A sum of squares for an Anderson impurity model on a trigonal bipyramid

The operator cᵢσ removes an electron of spin σ, with nᵢσ = c†ᵢσcᵢσ and nᵢ = nᵢ↑ + nᵢ↓. Summing over both spins, over all sites and over the bonds 1–2, 1–3, 1–4, 1–5, 2–3, 2–4, 2–5, 3–4, 3–5, H = −Σ t(c†ᵢσcⱼσ + h.c.) + Σ U nᵢ↑nᵢ↓ + Σ ε nᵢ. There are N particles. Enclose the lowest eigenvalue E₀ for
  (a) t = 1; U = 2 on site 1 and 0 elsewhere; ε = 1 on site 1 and 0 elsewhere; N = 4
  (b) t = 1; U = 8 on site 1 and 0 elsewhere; ε = −3 on site 1 and 0 elsewhere; N = 4

Bounds are rounded outwards (lower ones down, upper ones up). Unless stated otherwise, percentages come from the rounded numbers as printed.

(a) The aim is to write the energy as a constant plus squares A†A, whose means cannot be negative. H is unchanged by complex conjugation, ↑ ↔ ↓ and the site permutations (2 3) and (4 5). Average the ground state over the group that these generate, and write ≃ between operators that then have equal means. Then H ≃ 2n₁↑ − 8c†₁↑c₂↑ − 8c†₁↑c₄↑ − 4c†₂↑c₃↑ − 16c†₂↑c₄↑ + 2n₁↑n₁↓. Take
  A₁ = 6c₁↑ + 7c₂↑ − 7c₄↑ − 7c₅↑
    A₁†A₁ = 36n₁↑ + 49n₂↑ + 49n₄↑ + 49n₅↑ + (42c†₁↑c₂↑ − 42c†₁↑c₄↑ − 42c†₁↑c₅↑ − 49c†₂↑c₄↑ − 49c†₂↑c₅↑ + 49c†₄↑c₅↑ + h.c.) ≃ 36n₁↑ + 49n₂↑ + 98n₄↑ + 84c†₁↑c₂↑ − 168c†₁↑c₄↑ − 196c†₂↑c₄↑ + 98c†₄↑c₅↑
  A₂ = 5c†₁↑ + 6c†₂↑ + 6c†₃↑ + 2c†₄↑ + 8c†₅↑
    A₂†A₂ = 165 − 25n₁↑ − 36n₂↑ − 36n₃↑ − 4n₄↑ − 64n₅↑ − (30c†₁↑c₂↑ + 30c†₁↑c₃↑ + 10c†₁↑c₄↑ + 40c†₁↑c₅↑ + 36c†₂↑c₃↑ + 12c†₂↑c₄↑ + 48c†₂↑c₅↑ + 12c†₃↑c₄↑ + 48c†₃↑c₅↑ + 16c†₄↑c₅↑ + h.c.) ≃ 165 − 25n₁↑ − 72n₂↑ − 68n₄↑ − 120c†₁↑c₂↑ − 100c†₁↑c₄↑ − 72c†₂↑c₃↑ − 240c†₂↑c₄↑ − 32c†₄↑c₅↑
  A₃ = 8n₃↑ − 11c†₃↑c₁↑ (a G condition, as squares of one-body operators are called)
    A₃†A₃ = 121n₁↑ + 64n₃↑ − 121n₁↑n₃↑ − (88c†₁↑c₃↑ + h.c.) ≃ 121n₁↑ + 64n₂↑ − 176c†₁↑c₂↑ − 121n₁↑n₂↑
  (Σn − 4) ≃ −4 + 2n₁↑ + 4n₂↑ + 4n₄↑, whose mean is 0
Let W = A₁†A₁ + 4A₂†A₂ + A₃†A₃ + 43(Σn − 4), and compare it with the energy term by term:
operator | coefficient in W | in 72H
c†₁↑c₂↑ | 84 + 4·(−120) − 176 = −572 | −576
c†₁↑c₄↑ | −168 + 4·(−100) = −568 | −576
c†₂↑c₃↑ | 4·(−72) = −288 | −288
c†₂↑c₄↑ | −196 + 4·(−240) = −1156 | −1152
n₁↑n₁↓ | 0 | 144
n₁↑ | 36 + 4·(−25) + 121 + 43·2 = 143 | 144
n₂↑ | 49 + 4·(−72) + 64 + 43·4 = −3 | 0
n₄↑ | 98 + 4·(−68) + 43·4 = −2 | 0
c†₄↑c₅↑ | 98 + 4·(−32) = −30 | 0
n₁↑n₂↑ | −121 | 0
1 | 4·165 + 43·(−4) = 488 | 0
So 72H ≃ W − 488 + n₁↑ + 3n₂↑ + 2n₄↑ − 4c†₁↑c₂↑ − 8c†₁↑c₄↑ + 4c†₂↑c₄↑ + 30c†₄↑c₅↑ + 144n₁↑n₁↓ + 121n₁↑n₂↑. As ⟨W⟩ ≥ 0 and products of n's have means in [0, 1] and the other terms in [−½, ½], E₀ ≥ (−488 − 2 − 4 − 2 − 15)/72 = −511/72 ≥ −7.0973.

For an upper bound, fill the orthogonal orbitals (2, 3, 3, 2, 2) and (0, 0, 0, −1, 1) with both spins. Then γᵢⱼ = ⟨c†ᵢcⱼ⟩ for one spin is the sum of vᵢvⱼ/|v|² over the orbitals v, so γ₁₁ = γ₁₄ = γ₁₅ = 2/15, γ₂₂ = γ₃₃ = γ₂₃ = 3/10, γ₄₄ = γ₅₅ = 19/30, γ₁₂ = γ₁₃ = γ₂₄ = γ₂₅ = γ₃₄ = γ₃₅ = 1/5. By Wick's theorem, ⟨nᵢnⱼ⟩ = γᵢᵢγⱼⱼ − γᵢⱼ², without the last term for opposite spins, so ⟨n₁↑n₁↓⟩ = 4/225. This gives −24·(1/5) − 8·(2/15) − 4·(3/10) = −106/15 from the hopping, 2·(4/225) = 8/225 from the interaction and 2·(2/15) = 4/15 from the site terms. So ⟨H⟩ = −1522/225 ≤ −6.7644.

Hence −7.0973 ≤ E₀ ≤ −6.7644, a gap of 4.7% of the energy that the trial state gains by hopping (7.067). Numerically (uncertified) E₀ ≈ −6.8540, so the lower bound has 73% of the slack. Of the unrounded lower bound's slack in the ground state, in shares rounded to add up, the squares in turn hold under 1%, 4%, 1%, and the leftover terms 95%.

(b) Average as before. Then H ≃ −6n₁↑ − 8c†₁↑c₂↑ − 8c†₁↑c₄↑ − 4c†₂↑c₃↑ − 16c†₂↑c₄↑ + 8n₁↑n₁↓. Take
  A₁ = 2c₁↑ + 9c₂↑ − c₃↑ − 6c₄↑ − 6c₅↑ + 3n₁↓c₁↑
    A₁†A₁ = 4n₁↑ + 81n₂↑ + n₃↑ + 36n₄↑ + 36n₅↑ + 21n₁↑n₁↓ + (18c†₁↑c₂↑ − 2c†₁↑c₃↑ − 12c†₁↑c₄↑ − 12c†₁↑c₅↑ − 9c†₂↑c₃↑ − 54c†₂↑c₄↑ − 54c†₂↑c₅↑ + 6c†₃↑c₄↑ + 6c†₃↑c₅↑ + 36c†₄↑c₅↑ + 27n₁↓c†₁↑c₂↑ − 3n₁↓c†₁↑c₃↑ − 18n₁↓c†₁↑c₄↑ − 18n₁↓c†₁↑c₅↑ + h.c.) ≃ 4n₁↑ + 82n₂↑ + 72n₄↑ + 32c†₁↑c₂↑ − 48c†₁↑c₄↑ − 18c†₂↑c₃↑ − 192c†₂↑c₄↑ + 72c†₄↑c₅↑ + 21n₁↑n₁↓ + 48n₁↑c†₁↓c₂↓ − 72n₁↑c†₁↓c₄↓
  A₂ = 10c†₁↑ + 8c†₂↑ + 8c†₃↑ + 6c†₄↑ + 6c†₅↑ − 3n₁↓c†₁↑
    A₂†A₂ = 300 − 100n₁↑ − 51n₁↓ − 64n₂↑ − 64n₃↑ − 36n₄↑ − 36n₅↑ + 51n₁↑n₁↓ − (80c†₁↑c₂↑ + 80c†₁↑c₃↑ + 60c†₁↑c₄↑ + 60c†₁↑c₅↑ + 64c†₂↑c₃↑ + 48c†₂↑c₄↑ + 48c†₂↑c₅↑ + 48c†₃↑c₄↑ + 48c†₃↑c₅↑ + 36c†₄↑c₅↑ − 24n₁↓c†₁↑c₂↑ − 24n₁↓c†₁↑c₃↑ − 18n₁↓c†₁↑c₄↑ − 18n₁↓c†₁↑c₅↑ + h.c.) ≃ 300 − 151n₁↑ − 128n₂↑ − 72n₄↑ − 320c†₁↑c₂↑ − 240c†₁↑c₄↑ − 128c†₂↑c₃↑ − 384c†₂↑c₄↑ − 72c†₄↑c₅↑ + 51n₁↑n₁↓ + 96n₁↑c†₁↓c₂↓ + 72n₁↑c†₁↓c₄↓
  A₃ = c†₁↑c₂↑ − 2n₁↑n₁↓
    A₃†A₃ = n₂↑ + 4n₁↑n₁↓ − n₁↑n₂↑ − (2n₁↓c†₁↑c₂↑ + h.c.) ≃ n₂↑ + 4n₁↑n₁↓ − n₁↑n₂↑ − 4n₁↑c†₁↓c₂↓
  A₄ = c†₁↑c†₁↓ (a Q condition, as squares of pairs c†c† are called)
    A₄†A₄ = 1 − n₁↑ − n₁↓ + n₁↑n₁↓ ≃ 1 − 2n₁↑ + n₁↑n₁↓
Let W = A₁†A₁ + A₂†A₂ + 36A₃†A₃ + 35A₄†A₄:
operator | in W | in 36H
c†₁↑c₂↑ | 32 − 320 = −288 | −288
c†₁↑c₄↑ | −48 − 240 = −288 | −288
c†₂↑c₃↑ | −18 − 128 = −146 | −144
c†₂↑c₄↑ | −192 − 384 = −576 | −576
n₁↑n₁↓ | 21 + 51 + 36·4 + 35 = 251 | 288
n₁↑ | 4 − 151 + 35·(−2) = −217 | −216
n₂↑ | 82 − 128 + 36 = −10 | 0
n₁↑c†₁↓c₂↓ | 48 + 96 + 36·(−4) = 0 | 0
n₄↑ | 72 − 72 = 0 | 0
c†₄↑c₅↑ | 72 − 72 = 0 | 0
n₁↑c†₁↓c₄↓ | −72 + 72 = 0 | 0
n₁↑n₂↑ | 36·(−1) = −36 | 0
1 | 300 + 35 = 335 | 0
So 36H ≃ W − 335 + n₁↑ + 10n₂↑ + 2c†₂↑c₃↑ + 37n₁↑n₁↓ + 36n₁↑n₂↑. Thus E₀ ≥ (−335 − 1)/36 = −28/3 ≥ −9.3334.

For an upper bound, fill the orthogonal orbitals (0, 0, 0, −1, 1) and (4, 3, 3, 3, 3) with both spins. Then γ₁₁ = 4/13, γ₂₂ = γ₃₃ = γ₂₃ = γ₂₄ = γ₂₅ = γ₃₄ = γ₃₅ = 9/52, γ₄₄ = γ₅₅ = 35/52, γ₁₂ = γ₁₃ = γ₁₄ = γ₁₅ = 3/13. By Wick's theorem, ⟨n₁↑n₁↓⟩ = 16/169. This gives −16·(3/13) − 20·(9/52) = −93/13 from the hopping, 8·(16/169) = 128/169 from the interaction and −6·(4/13) = −24/13 from the site terms. So ⟨H⟩ = −1393/169 ≤ −8.2426.

Hence −9.3334 ≤ E₀ ≤ −8.2426, a gap of 15% of the energy that the trial state gains by hopping (7.154). Numerically E₀ ≈ −8.6370, so the lower bound has 64% of the slack. The squares hold 3%, 24%, 19%, 1%, and the leftover terms 53%.